A moment bootstrap for the Kondo–Heisenberg model on the simple cubic lattice at n = 1

Spin-½ electrons move on an infinite three-dimensional lattice. Each site i also has a localized spin ½, labelled i′. The bond vectors, in the lattice basis, are (1,0,0), (0,1,0), (0,0,1). Each site has six bonds.

  H = Σ_bonds [−t T_ij + J′ S_i′·S_j′] + Σ_sites J_K S_i·S_i′,

with T_ij = Σ_σ (c†_iσ c_jσ + h.c.), q_i = n_i − 1 and S_i the spin at i. Here t = 1, J′ = 1 and J_K = 6. There is n = 1 electron per site, and e is the ground-state energy per site. Which families of operators raise the lower bound on e most?

Bounds on e are rounded outwards (lower ones down, upper ones up). Gaps and percentages come from the rounded bounds.

For any operators O_a, the matrix ⟨O_a† O_b⟩ is positive semidefinite. The expectation values (moments) of a ground state averaged over the symmetries of H, particle–hole included, obey this. So the least energy of all symmetric moments that do, and that have the given density, is a lower bound, which a sum of squares certifies. Sites are named by position, so 100 is the site at (1,0,0). The equation of motion
  [c↑(111), H] = −[c↑(011) + c↑(101) + c↑(110) + c↑(112) + c↑(121) + c↑(211)] + 3(S(111′)·σ c(111))↑
suggests which O to try, with σ the Pauli matrices.

Positive density matrices on single bonds, kept throughout, give e ≥ −8.7884. At that optimum the amplitudes g = ⟨c†_i↑ c_j↑⟩ around the unprimed orbital of a site have Σg² = 6 × 0.4588² ≈ 1.263, above Pauli's limit ⟨n↑⟩(1 − ⟨n↑⟩) = 0.500 × 0.500 ≈ 0.250. Operators are taken from windows: those of radius 0 to 2, counted in bonds, around the site 000 hold 1, 7 and 25 sites. Taking as O every c_i and c†_i in the largest window gives −6.9132. That optimum has Σg² = 6 × 0.188² ≈ 0.212. The orbital is empty, spin up, spin down or doubly occupied with probabilities 0.0353, 0.4647, 0.4647 and 0.0353, for which Cauchy–Schwarz allows 0.4647(√0.0353 + √0.0353)² ≈ 0.066, so no state has these moments. Adding b_iσ = (2n_i,−σ − 1)c_iσ and S_i′ c_i gives −5.8131. With windows of radius 0, 1 and 2 this bound is −8.7884, −5.9016 and −5.8131.

Upper bounds come from trial states. Uncorrelated sites, filled at random so as to minimize just the on-site terms, have energy −4.5. A Fermi sea among frozen local spins (hardly any net spin) gives e ≤ −3.3958. Separate rods holding 1/2 of the bonds, in matrix-product states of bond dimension 120, give e ≤ −4.7300. A gap is the distance from a lower bound to −4.7300, relative to the energy −4.5 + 4.7300 = 0.2300 gained over the uncorrelated sites.

Each round now tries every remaining family and keeps the best. One-site operators fill the window of radius 2, and the others that of radius 1, which has 6 bonds. Here a pair i, j is a bond; a triple i, j, k is any three connected sites; l is two bonds from i. Adjoints and all spin components are included, and an index may be primed. The 3-site ρ is the density matrix of the sites 000 001 010 and 000 001 002. A ground state also has ⟨[H, O]⟩ = 0, which is tried for number-conserving O of low degree whose equation needs no new moments. Trials above a size limit were skipped. Each entry is the rise of the rounded lower bound, in percent of the distance 1.0831 from −5.8131 to the upper bound, and 0 stands for anything under 0.05.
family | new moments at first | round 1 | round 2 | round 3 | round 4 | round 5 | round 6
{n_i, n_i², S_i S_i′, S_i, c†_i c_j} | 105 | 31.7 | 2.3 | 1.4 | 0.9 | 0.8 | kept
{c_i c_i, c_i c_j} | 13 | 0 | 0 | 0 | 0 | 0 | 0
q_i c_j | 22 | 1.1 | 5.0 | 0.2 | 0.8 | 0.6 | 0.7
S_i c_j | 66 | 35.4 | kept | kept | kept | kept | kept
c†_i c_j c_j | 22 | 0.2 | 3.9 | 0.2 | 0.7 | 0.5 | 0.5
S_i S_j | 26 | 13.4 | 5.3 | 0 | 0 | 0 | 2.2
q_i q_j | 4 | 0 | 0 | 0 | 0 | 0 | 0
S_i b_j | 66 | 12.0 | 11.6 | 3.1 | 1.7 | kept | kept
c†_i c_j c_k | 119 | 0 | 1.8 | 0.3 | 0.6 | not tried | not tried
q_i q_j c_k | 104 | 0 | 0 | 0 | 0 | 0 | 0
c†_i c_l | 21 | 0 | 0 | 0 | 0 | 0 | 0.7
S_i c_l | 120 | 0 | 17.3 | 6.7 | kept | kept | kept
3-site ρ | 774 | 32.0 | 20.6 | kept | kept | kept | kept
⟨[H, O]⟩ = 0 | 0 | no equations | 0 | 0.1 | 0.1 | 0 | 0.1
Once S_i c_j is in, the gain from S_i c_l grows from 0% to 17.3%. Once S_i c_j is in, the gain from q_i c_j grows from 1.1% to 5.0%. Most of what {n_i, n_i², S_i S_i′, S_i, c†_i c_j} offered in round 1 is also supplied by S_i c_j.

In the ladder each row adds to those above it. The last columns are some uncertified means at one optimum. Sums and limits use their unrounded values.
added | moments | largest matrix | seconds for this solve alone | lower bound | gap | S_i·S_i′ | T_ij | S_i′·S_j′ | Σg² | its Cauchy–Schwarz limit
bonds only | 25 | 10 | <0.1 | −8.7884 | 1765% | −0.212 | 1.835 | −0.671 | 1.263 | 0.244
c_i | 28 | 25 | <0.1 | −6.9132 | 949% | −0.616 | 0.752 | −0.321 | 0.212 | 0.066
{b_i, S_i′ c_i} | 52 | 75 | <0.1 | −5.8131 | 471% | −0.503 | 0.493 | −0.438 | 0.091 | 0.142
S_i c_j | 118 | 99 | 0.1 | −5.4297 | 304% | −0.518 | 0.481 | −0.293 | 0.087 | 0.158
3-site ρ | 858 | 99 | 3 | −5.2067 | 207% | −0.549 | 0.439 | −0.198 | 0.072 | 0.140
S_i c_l | 976 | 159 | 3 | −5.1338 | 176% | −0.572 | 0.399 | −0.170 | 0.060 | 0.123
S_i b_j | 1032 | 183 | 5 | −5.1154 | 168% | −0.575 | 0.393 | −0.162 | 0.058 | 0.122
{n_i, n_i², S_i S_i′, S_i, c†_i c_j} | 1107 | 183 | 4 | −5.1065 | 164% | −0.575 | 0.396 | −0.156 | 0.059 | 0.123
S_i S_j | 1171 | 183 | 5 | −5.0825 | 153% | −0.602 | 0.366 | −0.124 | 0.050 | 0.110
all the others at once | 1529 | 342 | 15 | −5.0665 | 146% | −0.603 | 0.360 | −0.122 | 0.049 | 0.111
A spin with six neighbours has Σ_j S_i·S_j ≥ −2. In the row '{b_i, S_i′ c_i}', the unprimed orbital of a site holds a spin with probability 0.828, which allows −1.656, yet the sum is −1.853. The later rows respect this to 0.01 on that orbital.

From the bound −5.0825 after round 6, leaving out {b_i, S_i′ c_i} costs 0.1229; S_i c_j costs 0.0629; c_i costs 0.0624; 3-site ρ costs 0.0334; {n_i, n_i², S_i S_i′, S_i, c†_i c_j} costs 0.0329; S_i c_l costs 0.0306; S_i S_j costs 0.0240; S_i b_j costs 0.0172.

The gap 0.3365 of the best bound splits among the terms of H by the difference of their uncertified means:
term | coefficient per site | mean in the bound | in the best trial state | part of the gap
S_i·S_i′ | 6 | −0.6033 | −0.7048 | −0.609
T_ij | −3 | 0.3599 | 0.1361 | 0.671
S_i′·S_j′ | 3 | −0.1225 | −0.0310 | 0.275

Result: −5.0665 ≤ e ≤ −4.7300, a gap of 146%.